Pairing of 20 active electrons in levels of a periodic 6×6 tight-binding lattice: quasi-spin bounds

Above four frozen levels, the model keeps four levels at ε = 0, 1, 2, 3 (in model units), with room for 10, 4, 4, 4 time-reversed pairs. Of the 20 electrons, one in level 1 and one in level 3 stay unpaired (seniority 2), and their fixed energy 2 is left out. With p_j pairs in level j, and S₊ = Σ S_j₊ creating a pair in any state,
H = 2 p₂ + 4 p₃ + 6 p₄ − G S₊S₋, G = 0.4.
Bound the lowest energy E in this sector.

Bounds are rounded outwards (lower ones down, upper ones up), and the terms that go into them to the safe side. Gaps come from the printed numbers, unless stated otherwise.

Blocking leaves Ω = 9, 4, 3, 4 places for 9 pairs. The levels are quasi-spins 9/2, 2, 3/2, 2, with S_j₊S_j₋ = p_j(Ω_j − p_j + 1). The Fermi sea p = (9, 0, 0, 0) gives E ≤ 0 − 0.4·(9·1) = −3.6. The total quasi-spin is ≤ 10, so its Casimir gives S₊S₋ ≤ 9·12 = 108 and E ≥ 0 − 0.4·108 = −43.2. The state φ that attains 108 fills each level to 9/20, and has energy (9/20)·44 − 43.2 ≤ −23.40.

Schur complement. The state φ draws 9 of 20 places without replacement, so its energy variance is (9·11/19)·[208/20 − (44/20)²] ≤ 28.971. Orthogonal to φ the quasi-spin is ≤ 9, so S₊S₋ ≤ 8·11 and H ≥ 0 − 0.4·88 = −35.2. The lower root of (−23.4 − E)(−35.2 − E) = 28.971 gives E ≥ −37.29.

Cauchy–Schwarz. With weights w = 0.45, 0.22, 0.15, 0.18 of sum 1, S₊S₋ ≤ Σ S_j₊S_j₋/w_j, so H ≥ Σ f_j(p_j) with convex f_j:
f₁ = −(0.4/0.45) p(10 − p), increments −8.00, −6.22, −4.44, −2.67, …, 6.22
f₂ = 2 p − (0.4/0.22) p(5 − p), increments −5.27, −1.64, 2.00, 5.64
f₃ = 4 p − (0.4/0.15) p(4 − p), increments −4.00, 1.33, 6.67
f₄ = 6 p − (0.4/0.18) p(5 − p), increments −2.89, 1.56, 6.00, 10.44
The 9 smallest increments end at −0.89 (next: 0.89) and give p = (5, 2, 1, 1), so E ≥ −22.223 − 6.91 − 4 − 2.889 ≥ −36.03.

Barta. No off-diagonal element of H is positive, so E is at least the least local energy Hψ/ψ of any ψ > 0. With the amplitude Π x_j^p_j on each placement of the 9 pairs, Hψ/ψ = Σ 2ε_j p_j − G[9 + (Σ p_j/x_j)(Σ (Ω_j − p_j) x_j)]. For x = 1, 0.745, 0.617, 0.51, the five lowest of the 96 fillings p and the highest are
(9, 0, 0, 0): 0 − 0.4·(9 + 9·6.871) ≥ −28.34
(5, 4, 0, 0): 8 − 0.4·(9 + 10.3692·7.891) ≥ −28.33
(0, 4, 3, 2): 32 − 0.4·(9 + 14.153·10.02) ≥ −28.33
(0, 4, 1, 4): 36 − 0.4·(9 + 14.834·10.234) ≥ −28.33
(0, 4, 2, 3): 34 − 0.4·(9 + 14.493·10.127) ≥ −28.31
(5, 0, 0, 4): 24 − 0.4·(9 + 12.8432·8.831) ≥ −24.97
So E ≥ −28.34.

Two-level pieces. Write H as a sum of three pieces, each with one step of the spectrum and a share of G, so that E is at least the sum of their minima. With q pairs above level k, a piece is tridiagonal in q, for two quasi-spins that Perron–Frobenius makes maximal.
k | piece | quasi-spins | q | lowest ≥
1 | 2 q − 0.16 S₊S₋ | 9/2, 11/2 | 0 to 9 | −9.004
2 | 2 q − 0.14 S₊S₋ | 13/2, 7/2 | 0 to 7 | −10.445
3 | 2 q − 0.1 S₊S₋ | 8, 2 | 0 to 4 | −8.614
Piece 2 has diagonal (−6.3, −5.7, −4.54, −2.82, −0.54, 2.3, 5.7, 9.66) and off-diagonal −0.14·(√315, 24, √735, √768, √675, √480, √231). Shifted by 10.445, its pivots are 4.15, 3.26, 2.44, 1.71, 1.12, 0.960, 6.34, 19 > 0.
Piece 3 has diagonal (−7.2, −5.6, −3.6, −1.2, 1.6) and off-diagonal −0.1·(√288, √432, √420, √264). Shifted by 8.614, its pivots are 1.41, 0.977, 0.593, 0.335, 2.3 > 0.
Summing all three, E ≥ −28.07.

The projected BCS state (S₁₊ + 0.77 S₂₊ + 0.6 S₃₊ + 0.47 S₄₊)⁹|blocked⟩/9! has a squared norm of about 2647, the t⁹ coefficient of (1 + t)⁹ (1 + 0.5929 t)⁴ (1 + 0.36 t)³ (1 + 0.2209 t)⁴. It has ⟨p⟩ ≈ 5.30, 1.81, 0.983, 0.906 and, from unrounded values, Σ 2ε_j⟨p_j⟩ ≤ 12.98225 and ⟨S₊S₋⟩ ≥ 99.67696, so E ≤ 12.98225 − 0.4·99.67696 ≤ −26.8885. Barta's least and greatest local energies Hψ/ψ for a converged ψ > 0 (96 components, 9 ms) give −26.8921 ≤ E ≤ −26.8920, with ⟨p⟩ ≈ 5.30, 1.81, 0.974, 0.916. That upper bound is a gain of 23.292 on the sea, of which this projected state misses 0.015%.

The column G = 0.4 gives the gap from each lower bound above to −26.8920, as a share of that gain. The other two use their own gains, and retuned, unrounded bounds.
method | G = 0.1 | G = 0.4 | G = 1.6 | time
Casimir | 993% | 70% | 14% | <1 ms
Schur | 938% | 45% | 0.81% | <1 ms
Cauchy–Schwarz | 62% | 39% | 28% | 40 ms
Barta | 162% | 6.2% | 0.33% | 20 ms
two-level pieces | 126% | 5.1% | 0.23% | 10 ms